A one-dimensional mixture of three Bose gases with contact repulsion

Spinless particles fill an infinite line, with ħ = 1, total density 1 and pair potentials λc δ(x − x′). We bound the ground-state energy per particle, E, at λ = 0.02, 0.2, 0.5 and 2.

Species | Density | Mass | c with A | c with B | c with C
A (boson) | 0.6 | 1 | 4 | 2 | 0
B (boson) | 0.1 | 1 | 2 | 3 | 1
C (boson) | 0.3 | 5 | 0 | 1 | 8

Bounds on E and e(γ) are rounded outwards (lower ones down, upper ones up). Gaps come from the printed numbers.

A Lieb–Liniger gas of density n, inverse mass μ and coupling g has the energy density μn³e(γ)/2, with γ = g/(μn). Here e rises from γ at weak coupling to π²/3, and is enclosed from its integral equation, at the unrounded γ. The lowest state of any symmetry is bosonic, so this is a lower bound for any set of species that share μ and g. Split H into such pieces, where the μ's of those that hold a species add to at most its 1/mass, and the g's of those that hold a pair to at most its λc. The pieces' energies add to a lower bound.

λ | Piece | n | μ | g | γ | e(γ) ≥ | Energy
0.02 | AB | 0.7 | 0.54 | 0.04 | 0.106 | 0.091935 | 0.008514
0.02 | BC | 0.4 | 0.037 | 0.02 | 1.35 | 0.80009 | 0.000947
0.02 | A | 0.6 | 0.46 | 0.04 | 0.145 | 0.12287 | 0.006104
0.02 | C | 0.3 | 0.163 | 0.14 | 2.86 | 1.3154 | 0.002895
So E ≥ 0.01846.
0.2 | AB | 0.7 | 0.56 | 0.4 | 1.02 | 0.6490 | 0.06233
0.2 | BC | 0.4 | 0.082 | 0.2 | 6.10 | 1.931 | 0.00507
0.2 | A | 0.6 | 0.44 | 0.4 | 1.52 | 0.8684 | 0.04127
0.2 | C | 0.3 | 0.118 | 1.4 | 39.5 | 2.981 | 0.00475
So E ≥ 0.1134.
0.5 | AB | 0.7 | 0.57 | 1 | 2.51 | 1.2135 | 0.11863
0.5 | BC | 0.4 | 0.16 | 0.5 | 7.81 | 2.1281 | 0.01090
0.5 | A | 0.6 | 0.43 | 1 | 3.88 | 1.5585 | 0.07238
0.5 | C | 0.3 | 0.04 | 3.5 | 292 | 3.2452 | 0.00175
So E ≥ 0.2036.
2 | AB | 0.7 | 0.67 | 4 | 8.53 | 2.194 | 0.2521
2 | BC | 0.4 | 0.2 | 1.96 | 24.5 | 2.815 | 0.0180
2 | A | 0.6 | 0.33 | 4 | 20.2 | 2.728 | 0.0972
2 | B | 0.1 | 0.13 | 0.04 | 3.08 | 1.372 | 0.0001
So E ≥ 0.367. Unused coupling: BC 0.04, CC 14.04.

From above, a group of species shares one Lieb–Liniger wavefunction, with μ averaged over its particles and g over its pairs. Groups that overlap are independent, and add the mean field λc n n′ for each two of their species. Separate domains divide the line; n is then the density inside one, and its energy is weighted by its share.

λ | Group | Domain (share) | n | μ | g | γ | e(γ) ≤ | Energy
0.02 | A | 1 (1) | 0.6 | 1 | 0.08 | 0.133 | 0.1139 | 0.012301
0.02 | B | 1 (1) | 0.1 | 1 | 0.06 | 0.600 | 0.4259 | 0.000213
0.02 | C | 1 (1) | 0.3 | 0.2 | 0.16 | 2.67 | 1.261 | 0.003405
Mean field adds 0.003000, so E ≤ 0.01892.
0.2 | AB | 1 (1) | 0.7 | 1 | 171/245 | 0.997 | 0.6378 | 0.10938
0.2 | C | 1 (1) | 0.3 | 0.2 | 1.6 | 26.7 | 2.850 | 0.00770
Mean field adds 0.00600, so E ≤ 0.1231.
0.5 | A | 1 (0.87) | 20/29 | 1 | 2 | 2.90 | 1.3256 | 0.18915
0.5 | C | 1 (0.87) | 10/29 | 0.2 | 4 | 58.0 | 3.0746 | 0.01097
0.5 | B | 2 (0.13) | 10/13 | 1 | 1.5 | 1.95 | 1.0329 | 0.03056
So E ≤ 0.2307.
2 | A | 1 (0.86) | 30/43 | 1 | 8 | 11.5 | 2.405 | 0.3512
2 | C | 1 (0.86) | 15/43 | 0.2 | 16 | 229 | 3.234 | 0.0118
2 | B | 2 (0.14) | 5/7 | 1 | 6 | 8.40 | 2.184 | 0.0557
So E ≤ 0.419.

Method | λ = 0.02 | λ = 0.2 | λ = 0.5 | λ = 2
E ≥, pieces of one species (0.02 s per λ) | 0.01590 | 0.0942 | 0.1647 | 0.280
E ≥, pieces of up to two species (0.06 s) | 0.01846 | 0.1134 | 0.2036 | 0.367
E ≥, pieces of up to three species (0.05 s) | 0.01846 | 0.1134 | 0.2036 | 0.367
E ≤, all independent | 0.01892 | 0.1243 | 0.2398 | 0.581
E ≤, one group | 0.02231 | 0.1739 | 0.3486 | 0.757
E ≤, all apart | 0.03918 | 0.2463 | 0.4372 | 0.790
E ≤, best grouping | 0.01892 | 0.1231 | 0.2307 | 0.419
best gap/upper bound | 2.4% | 7.9% | 12% | 12%